A Delsarte–Yudin test of the half-cube in 6 dimensions as a ground state of 1/r⁶ on S⁵

N = 32 classical particles lie on the unit sphere in ℝ⁶, and r is the chord between two. The energy E sums 1/r⁶ over all 496 pairs, and E₀ is its minimum. The candidate is the binary words of length 6 with an even number of ones, with each symbol replaced by ±1 and the whole vector normalized.

Bounds are rounded outwards (lower ones down, upper ones up). Unlike other decimals, differences from a bound (also as percentages) use its printed value.

Words that differ in w places have the inner product 1 − (1/3)w. The partners number C(6, w): 15 at w = 2, 15 at w = 4, 1 at w = 6.

With t = x·y = 1 − r²/2, a pair has f(t) = 1/(2 − 2t)³. The zonal polynomials of S⁵ are P₁ = t, P₂ = (6t² − 1)/5, P₃ = (8t³ − 3t)/5, P₄ = (80t⁴ − 48t² + 3)/35, P₅ = (24t⁵ − 20t³ + 3t)/7, … Decimals are calculated from unrounded values, and then rounded.
t | partners n | f | P₂ | P₃ | P₄ | P₅
−1 | 1 | 1/64 | 1 | −1 | 1 | −1
−1/3 | 15 | 27/512 | −1/15 | 19/135 | −109/2835 | −29/567
1/3 | 15 | 27/64 | −1/15 | −19/135 | −109/2835 | 29/567
So E/N = ½ Σ n f = 3653/1024. The candidate's structure factors S_k = 1 + Σ n P_k are S₁ = 0, S₂ = 0, S₃ = 0, S₄ = 160/189, S₅ = 0, so it's a 3-design. Any configuration's S_k are sums of squares, and for h = Σ c_k P_k,
2E/N = 32c₀ − h(1) + Σ n (f − h) + Σ_(k≥1) c_k S_k.
A bound needs h ≤ f and c₁, c₂, … ≥ 0.

Interpolating f at its own −1, −1/3, −1/3, 1/3, 1/3 gives Newton coefficients 1/64, 57/1024, 387/4096, 3429/8192, 20007/16384, and h = 93751/262144 + (71685/65536) P₁ + (49047/32768) P₂ + (83835/65536) P₃ + (140049/262144) P₄. It proves E₀/N ≥ 3.341, and misses the candidate by (c₄S₄)/2 ≈ 0.226.

In an ideal 4-design, the 31 partners would have Σt = −1, Σt² = 13/3, Σt³ = −1, Σt⁴ = 1. Radau quadrature puts them at −1 and the roots of 8t² + t − 1, that is at −1, −0.4215, 0.2965, with weights 0.44, 13.39, 17.16. Let h touch f nearby. The divided differences of f at −1, −3/7, −3/7, 2/7, 2/7 are
order 0: 1/64, 343/8000, 343/8000, 343/1000, 343/1000
order 1: 763/16000, 7203/80000, 16807/40000, 7203/5000
order 2: 5929/80000, 184877/400000, 285719/200000
order 3: 3773/12500, 1.35296
order 4: 0.817541
Newton's products expand as
t + 1 = 1 + P₁
(t + 1)(t + 3/7) = 25/42 + (10/7) P₁ + (5/6) P₂
(t + 1)(t + 3/7)² = 145/294 + (555/392) P₁ + (65/42) P₂ + (5/8) P₃
(t + 1)(t + 3/7)²(t − 2/7) = 1565/16464 + (1305/2744) P₁ + (136/147) P₂ + (55/56) P₃ + (7/16) P₄
So h = 0.334006 + 0.969721 P₁ + 1.28526 P₂ + 0.991592 P₃ + 0.357674 P₄. The slack f − h = (2401/2000000)(t + 1)(t + 3/7)²(t − 2/7)²(966 − 1597t + 681t²)/(1 − t)³ is nonnegative on [−1, 1). Hence E₀/N ≥ (32c₀ − h(1))/2 ≈ (32 × 0.334006 − 15753/4000)/2, and
3.374 ≤ E₀/N ≤ 3.568.

These bounds differ by 0.194, which is 5.4% of the upper bound. Of the slack, 7.2% comes from t = −1/3, 14.1% from t = 1/3 and 78.7% from S₄. The candidate is not a ground state: numerical descent reaches a verified E/N ≤ 3.500, which is below the candidate's E/N by 0.0674, or 35% of the gap. So 3.374 ≤ E₀/N ≤ 3.500.

Lower degrees give 1.7 (degree 1, contacts at −0.032), 2.4 (degree 2, contacts at −1, 0.111) and 3.28 (degree 3, contacts at −0.479, 0.279).